Li₃H⁹⁺ as a flat trigonal pyramid: a lower bound from the local energy of a combination of Slater functions

An electron moves around these fixed nuclei, with positions (x, y, z) in bohr:
  1: charge 1 at (0, 0, 0.47)
  2: charge 3 at (1.1, 0, −0.01)
  3: charge 3 at (−0.55, 0.96, −0.01)
  4: charge 3 at (−0.55, −0.96, −0.01)
E is the ground-state energy. In atomic units, without the constant repulsion between the nuclei, H = −∇²/2 + V, where V is the sum over the nuclei of −(charge)/(distance from the nucleus). Write Δ for ∇².
A variational calculation with many Gaussians gives E ≈ −8.9446 (computed). The task is to prove a lower bound without a basis set.

Terms that are alike share a coefficient, and are written as sums:
  Σ is over all the nuclei
  Σ_A is over nucleus 1
  Σ_B is over nuclei 2, 3 and 4
  Σ_K is over the pairs (1, 2), (1, 3) and (1, 4), 1.2 apart
Inside a sum, a is the electron's distance from the first nucleus and b from the second. So |∇a| = 1 and Δa = 2/a, and c = ∇a·∇b is the cosine of the angle between the directions to the two nuclei. Also r² = x² + y² + z².

For a positive function P, which may have cusps but no kink across a surface, the local energy of φ = P is
  W = Hφ/φ = V − ΔP/(2P).
For any state ψ, integration by parts gives ⟨ψ|H − W|ψ⟩ = ∫|∇ψ − ψ∇φ/φ|²/2 ≥ 0, so E ≥ inf W (Barta's inequality). If P is a linear combination of fixed functions, W ≥ a given bound is one linear constraint on the coefficients for each point, so the best bound comes from linear programs, and needs no integrals. Only a few constraints are active. Adding a multiple of f to P changes W at the rate ((V − W)f − Δf/2)/P. The sum of these rates, weighted by the active constraints' Lagrange multipliers, is the rate at which the best bound starts to change, so it gives the coefficient's sign. The exception is an f that outgrows P far away, as a negative coefficient would then make P negative. Limits are for ε → 0⁺. Where W diverges, the constraint is that its leading coefficient is not negative, and the rates are those of that coefficient. The rates use the printed coefficients. Multipliers and optimized values are only computed. The multipliers add up to 1, apart from those where W diverges, and negligible ones are left out. “Proved” means that P > 0 and W ≥ the bound were verified for all configurations by interval arithmetic on boxes, with 1/r as a coordinate far away, and with each pole bounded through its coefficient. Proved bounds are rounded down, and the gaps and their percentages come from the bounds and E as printed.

Far away, W tends to −k²/2 if P falls off as exp(−kr), so the bound can only approach E if k ≤ √(−2E) ≈ 4.23. Start with equal orbitals on all the nuclei, P = Σ(exp(−3.7a)). At a nucleus, W has a pole with coefficient 3.7/P minus the charge. For one nucleus of each kind:
  nucleus 1: P ≈ 1.035, coefficient 2.575
  nucleus 2: P ≈ 1.014, coefficient 0.649
No pole is negative, and E ≥ −12.1 is proved, which leaves a gap of 3.2 to the computed E. W is lowest at (0.2, 0.4, −0.3), 0.89 from nucleus 1, which is constraint (1).

Each new term comes from a scan of simple ones, with exponents and constants sized from the variational calculation. Every candidate in turn is added, with all the coefficients roughly optimized, and is set aside if that fails or makes them very large. One of the rest is picked by how close its bound comes to the computed E, with a penalty for a long formula. The other candidates shown are sampled afterwards, favouring those that gain, but leaving out any that beat it or nearly tie. Pairs of the candidates shown are tried too, though some may be skipped. A pair is kept only if it looks clearly better than those tried that include the term picked and have no tiny coefficient. The search also tries dropping a term that it added earlier. These tries are reported only when they are adopted.

Round 1. About 60 candidates are tried for a term βf, including these:
  f = Σ_K((a + b) exp(−1.85a − 1.85b)), Δf = Σ_K((2/a − 3.7(a + b)/a + 2/b − 3.7(a + b)/b − 7.4(1 + c) + 6.845(1 + c)(a + b)) exp(−1.85a − 1.85b)). It outgrows P far away, so β ≥ 0.
  f = Σ_K(exp(−1.85a − 1.85b)), Δf = Σ_K((−3.7/a − 3.7/b + 6.845(1 + c)) exp(−1.85a − 1.85b)).
  f = Σ_A(a² exp(−3.7a)), Δf = Σ_A((6 − 22.2a + 13.69a²) exp(−3.7a)). It outgrows P far away, so β ≥ 0.
  f = Σ_A(a exp(−6a)), Δf = Σ_A((2/a − 24 + 36a) exp(−6a)).
  f = Σ_K((a − b) exp(−3.7a)), Δf = Σ_K((2/a − 7.4(a − b)/a − 2/b + 7.4(c − 1) + 13.69(a − b)) exp(−3.7a)).
With all the coefficients optimized again:
  f | rate at (1) | best β | bound
  Σ_K((a + b) exp(−1.85a − 1.85b)) | 5.9 | 1.1 | −10.7
  Σ_K(exp(−1.85a − 1.85b)) | 2.0 | 4.6 | −10.3
  Σ_A(a² exp(−3.7a)) | 1.6 | 3.5 | −10.8
  Σ_A(a exp(−6a)) | −0.13 | −2.1 | −11.7
  Σ_K((a − b) exp(−3.7a)) | 2.6 | 0.21 | −11.5
Keep Σ_K(exp(−1.85a − 1.85b)), so that P = Σ(exp(−3.7a)) + β Σ_K(exp(−1.85a − 1.85b)).
With β = 4.5, E ≥ −10.36 is proved, which leaves a gap of 1.4.
At the optimum, the active constraints are:
  (1) (0, 0, −0.7), 1.2 from nucleus 1: multiplier 1
  (2) (1.1 + ε, 0, −0.01), on nucleus 2: the coefficient of 1/ε in W, multiplier 0.65

Round 2. About 55 candidates are tried for a term γf, including these:
  f = Σ_K(exp(−1.85a − 1.85b)/(a + b)), Δf = Σ_K((−3.7/(a(a + b)) − 3.7/(b(a + b)) + 6.845(1 + c)/(a + b) − 2/(a(a + b)²) − 2/(b(a + b)²) + 7.4(1 + c)/(a + b)² + 4(1 + c)/(a + b)³) exp(−1.85a − 1.85b)).
  f = Σ_B(a exp(−6a)), Δf = Σ_B((2/a − 24 + 36a) exp(−6a)).
  f = z exp(−3.7√(1 + r²))/(1 + r²), Δf = (−18.5z/((1 + r²)√(1 + r²)) − 10z/(1 + r²)² + 13.69r²z/(1 + r²)² + 18.5r²z/((1 + r²)²√(1 + r²)) + 8r²z/(1 + r²)³) exp(−3.7√(1 + r²)).
  f = Σ_K(exp(−3.7a − 1.85b)), Δf = Σ_K((−7.4/a − 3.7/b + 3.4225(5 + 4c)) exp(−3.7a − 1.85b)).
  f = Σ_K(b² exp(−3.7a)), Δf = Σ_K((6 − 7.4b²/a + 13.69b² − 14.8bc) exp(−3.7a)). It outgrows P far away, so γ ≥ 0.
With all the coefficients optimized again:
  f | rates at (1), (2) | weighted sum | best γ | bound
  Σ_K(exp(−1.85a − 1.85b)/(a + b)) | −0.13, −0.023 | −0.14 | −1.7 | −10.12
  Σ_B(a exp(−6a)) | −0.061, −0.65 | −0.48 | −0.15 | −10.32
  z exp(−3.7√(1 + r²))/(1 + r²) | −0.23, 0.000036 | −0.23 | −18 | −10.05
  Σ_K(exp(−3.7a − 1.85b)) | −0.10, −0.010 | −0.11 | −4.6 | −9.90
  Σ_K(b² exp(−3.7a)) | 0.055, −0.17 | −0.056 | no gain (meaning under about 1% of what is left to gain)
Keep Σ_K(exp(−3.7a − 1.85b)), so that P = Σ(exp(−3.7a)) + β Σ_K(exp(−1.85a − 1.85b)) + γ Σ_K(exp(−3.7a − 1.85b)).
With γ = −4.6 and β = 4.92, E ≥ −9.92 is proved, which leaves a gap of 0.98.
At the optimum, the active constraints are:
  (1) (0, 0, −0.9), 1.4 from nuclei 1, 2, 3 and 4: multiplier 0.97
  (2) (1.1, 0, −0.2), 0.19 from nucleus 2: multiplier 0.03
  (3) (ε, 0, 0.47), on nucleus 1: the coefficient of 1/ε in W, multiplier 0.11

Round 3. About 55 candidates are tried for a term δf, including these:
  f = Σ_B(a³ exp(−3.7a)), Δf = Σ_B((12a − 29.6a² + 13.69a³) exp(−3.7a)). It outgrows P far away, so δ ≥ 0.
  f = Σ_K(exp(−3a − 3b)), Δf = Σ_K((−6/a − 6/b + 18 + 18c) exp(−3a − 3b)).
  f = Σ_K(exp(−3.7b)/(2 + a)), Δf = Σ_K((−7.4/(b(2 + a)) + 13.69/(2 + a) − 2/(a(2 + a)²) + 7.4c/(2 + a)² + 2/(2 + a)³) exp(−3.7b)).
  f = Σ_B(a² exp(−3.7a)), Δf = Σ_B((6 − 22.2a + 13.69a²) exp(−3.7a)). It outgrows P far away, so δ ≥ 0.
With all the coefficients optimized again:
  f | rates at (1), (2), (3) | weighted sum | best δ | bound
  Σ_B(a³ exp(−3.7a)) | 1.5, −0.58, −0.054 | 1.4 | 0.15 | −9.79
  Σ_K(exp(−3a − 3b)) | −0.052, −0.081, 0.14 | −0.037 | −2.9 | −9.79
  Σ_K(exp(−3.7b)/(2 + a)) | −0.092, 0.43, −0.0077 | −0.077 | −1.1 | −9.78
  Σ_B(a² exp(−3.7a)) | 0.73, −0.99, −0.044 | 0.67 | 0.31 | −9.69
Keep Σ_B(a² exp(−3.7a)), so that P = Σ(exp(−3.7a)) + β Σ_K(exp(−1.85a − 1.85b)) + γ Σ_K(exp(−3.7a − 1.85b)) + δ Σ_B(a² exp(−3.7a)).
With δ = 0.3, γ = −3.8 and β = 2.7, E ≥ −9.7 is proved, which leaves a gap of 0.76.

Round 4. So far k = 3.7. Try other values in P = Σ(exp(−ka)) + β Σ_K(exp(−0.5ka − 0.5kb)) + γ Σ_K(exp(−ka − 0.5kb)) + δ Σ_B(a² exp(−ka)), optimizing the coefficients for each:
  k = 3: −11.08
  k = 3.3: −9.92
  k = 3.6: −9.63
  k = 3.7: −9.69
  k = 3.9: −9.80
  k = 4.2: −10.03
Keep k = 3.6, so that P = Σ(exp(−3.6a)) + β Σ_K(exp(−1.8a − 1.8b)) + γ Σ_K(exp(−3.6a − 1.8b)) + δ Σ_B(a² exp(−3.6a)).
With δ = 0.14, γ = −3.6 and β = 2.6, E ≥ −9.64 is proved, which leaves a gap of 0.70.

Round 5. About 55 candidates are tried for a term ηf, including these:
  f = Σ_B(exp(−3.6a)/(0.5 + a)), Δf = Σ_B((−7.2/(a(0.5 + a)) + 12.96/(0.5 + a) − 2/(a(0.5 + a)²) + 7.2/(0.5 + a)² + 2/(0.5 + a)³) exp(−3.6a)).
  f = Σ_K((a + b) exp(−1.8a − 1.8b)), Δf = Σ_K((2/a − 3.6(a + b)/a + 2/b − 3.6(a + b)/b − 7.2(1 + c) + 6.48(1 + c)(a + b)) exp(−1.8a − 1.8b)).
  f = Σ_K(b exp(−3.6a)), Δf = Σ_K((2/b − 7.2b/a + 12.96b − 7.2c) exp(−3.6a)).
  f = Σ_K(exp(−1.8a − 3.6b)), Δf = Σ_K((−3.6/a − 7.2/b + 3.24(5 + 4c)) exp(−1.8a − 3.6b)).
  f = Σ_K(exp(−0.72a − 2.88b)), Δf = Σ_K((−1.44/a − 5.76/b + 0.5184(17 + 8c)) exp(−0.72a − 2.88b)).
  f = Σ_K((b − a) exp(−3.6b)), Δf = Σ_K((−2/a + 2/b − 14.4 + 7.2a/b − 12.96a + 12.96b + 7.2c) exp(−3.6b)).
  f = Σ_A(a² exp(−6a)), Δf = Σ_A((6 − 36a + 36a²) exp(−6a)).
With all the coefficients optimized again:
  f | best η | bound
  Σ_B(exp(−3.6a)/(0.5 + a)) | −0.047 | −9.57
  Σ_K((a + b) exp(−1.8a − 1.8b)) | no gain
  Σ_K(b exp(−3.6a)) | no gain
  Σ_K(exp(−1.8a − 3.6b)) | no gain
  Σ_K(exp(−0.72a − 2.88b)) | 0.59 | −9.55
  Σ_K((b − a) exp(−3.6b)) | 0.11 | −9.52
  Σ_A(a² exp(−6a)) | −4.5 | −9.55
Some of their pairs, including the one that looked best, as ηf + ζg:
  f | g | best η, ζ | bound
  Σ_K(exp(−1.8a − 3.6b)) | Σ_K(exp(−0.72a − 2.88b)) | −0.60, 0.92 | −9.53
  Σ_K((a + b) exp(−1.8a − 1.8b)) | Σ_K(exp(−0.72a − 2.88b)) | 0.88, 1.4 | −9.40
  Σ_K((a + b) exp(−1.8a − 1.8b)) | Σ_K((b − a) exp(−3.6b)) | 0.26, 0.13 | −9.47
  Σ_K(exp(−1.8a − 3.6b)) | Σ_A(a² exp(−6a)) | −0.39, −5.4 | −9.53
Keep Σ_K((a + b) exp(−1.8a − 1.8b)) and Σ_K(exp(−0.72a − 2.88b)), so that P = Σ(exp(−3.6a)) + β Σ_K(exp(−1.8a − 1.8b)) + γ Σ_K(exp(−3.6a − 1.8b)) + δ Σ_B(a² exp(−3.6a)) + η Σ_K((a + b) exp(−1.8a − 1.8b)) + ζ Σ_K(exp(−0.72a − 2.88b)).
With ζ = 1.4, η = 0.9, δ = 0, γ = −2.9 and β = 1.06, E ≥ −9.41 is proved, which leaves a gap of 0.47.

So far, P = Σ(exp(−3.6a)) + 1.06 Σ_K(exp(−1.8a − 1.8b)) − 2.9 Σ_K(exp(−3.6a − 1.8b)) + 0.9 Σ_K((a + b) exp(−1.8a − 1.8b)) + 1.4 Σ_K(exp(−0.72a − 2.88b))
gives E ≥ −9.41. The gap is 5.2% of the binding energy, −E.

The search went further. Those steps are left out, as each gained little or was not proved, but they did lead to a better bound. The best one proved is E ≥ −9.37, which leaves a gap of 0.43, and comes from
  P = Σ(exp(−3.6a)) − 6.7 Σ_K(exp(−1.8a − 1.8b)) + 10 Σ_K((a + b) exp(−1.8a − 1.8b)) + 20 Σ_K(exp(−0.72a − 2.88b)) − 2 Σ_K((b − a) exp(−3.6b)).